Three-spin clusters in a Heisenberg magnet on the infinite square–octagon lattice

Site i has spin sᵢ and spin vector Sᵢ (ħ = 1), for which its name also stands. Letters name the sites of a cell, subscripts give the cell's coordinates, and H is the sum of h over all translations. Enclose the ground-state energy per cell, e₀, for
  (a) h = 4a₀₀·b₀₀ + 4b₀₀·c₀₀ + 4c₀₀·d₀₀ + 4a₀₀·d₀₀ + a₁₀·c₀₀ + b₀₁·d₀₀, with all spins 1/2
  (b) h = 3a₀₀·b₀₀ + 3b₀₀·c₀₀ + 3c₀₀·d₀₀ + 3a₀₀·d₀₀ + a₁₀·c₀₀ + b₀₁·d₀₀, with all spins 1/2
  (c) h = 4a₀₀·b₀₀ + 4b₀₀·c₀₀ + 4c₀₀·d₀₀ + 4a₀₀·d₀₀ − a₁₀·c₀₀ − b₀₁·d₀₀, with all spins 1/2

(a) Giving each term its own lowest eigenvalue, e₀ ≥ −27/2. On the doublets of three spins ½, the swaps 2Sᵢ·Sⱼ + ½ act as reflections in mirrors 60° apart. So a cluster with couplings u, v, w has the levels −(u + v + w)/4 ± R/2, with R² = u² + v² + w² − uv − uw − vw, and a quartet at (u + v + w)/4. Translates of a term count as the same term. Split h into these parts:
  4a₀₀·b₀₀ + 4b₀₀·c₀₀ has R² = 16 + 16 − 16 = 16, minimum −4
  3a₀₀·d₀₀ + 3c₀₀·d₀₀ has R² = 9 + 9 − 9 = 9, minimum −3
  c₀₀·d₀₀ + d₀₀·b₀₁ has R² = 1 + 1 − 1 = 1, minimum −1
  c₀₀·a₁₀ + a₁₀·d₁₀ has R² = 1, minimum −1
The shared terms add up: 3 + 1 = 4 for a₀₀·d₀₀, c₀₀·d₀₀. So e₀ ≥ −9.

For an upper bound, take the state, repeated in every cell, with
  a₀₀ + c₀₀ (spin 1) and b₀₀ + d₀₀ (spin 1) coupled to spin 0, with scalar product −2
In a group of sites at its largest spin p, Sᵢ acts as sᵢ/p times the group's spin, and an inner bond gives sᵢsⱼ. A bond between separate factors of the state gives ⟨Sᵢᶻ⟩⟨Sⱼᶻ⟩. This gives ⟨h⟩ = 4·(−1/2) + 4·(−1/2) + 4·(−1/2) + 4·(−1/2) = −8.

Hence −9 ≤ e₀ ≤ −8, a gap of 13% of the trial energy's depth below the spectrum's mean (at 0).

(b) Term by term, e₀ ≥ −21/2. Split h into these parts:
  3a₀₀·b₀₀ + 3b₀₀·c₀₀ has R² = 9, minimum −3
  2a₀₀·d₀₀ + 2c₀₀·d₀₀ has R² = 4 + 4 − 4 = 4, minimum −2
  c₀₀·d₀₀ + d₀₀·b₀₁ has R² = 1, minimum −1
  c₀₀·a₁₀ + a₁₀·d₁₀ has R² = 1, minimum −1
Here 2 + 1 = 3 for a₀₀·d₀₀, c₀₀·d₀₀. So e₀ ≥ −7.

For an upper bound, take the state, repeated in every cell, with
  a₀₀ + c₀₀ (spin 1) and b₀₀ + d₀₀ (spin 1) coupled to spin 0, with scalar product −2
This gives ⟨h⟩ = 3·(−1/2) + 3·(−1/2) + 3·(−1/2) + 3·(−1/2) = −6.

Hence −7 ≤ e₀ ≤ −6, a gap of 17% of the trial energy's depth below the spectrum's mean (at 0).

(c) Term by term, e₀ ≥ −25/2. Split h into these parts:
  −a₁₀·c₀₀ ≥ −1/4
  −b₀₁·d₀₀ ≥ −1/4
  4a₀₀·b₀₀ + 4b₀₀·c₀₀ has R² = 16 + 16 − 16 = 16, minimum −4
  4a₀₀·d₀₀ + 4c₀₀·d₀₀ has R² = 16, minimum −4
So e₀ ≥ −17/2 = −8.5.

For an upper bound, take the state, repeated in every cell, with
  b₀₀ + d₀₀ (spin 1) and a₀₀ + c₀₀ (spin 1) coupled to spin 0, with scalar product −2
This gives ⟨h⟩ = 4·(−1/2) + 4·(−1/2) + 4·(−1/2) + 4·(−1/2) = −8.

Hence −8.5 ≤ e₀ ≤ −8, a gap of 6.3% of the trial energy's depth below the spectrum's mean (at 0).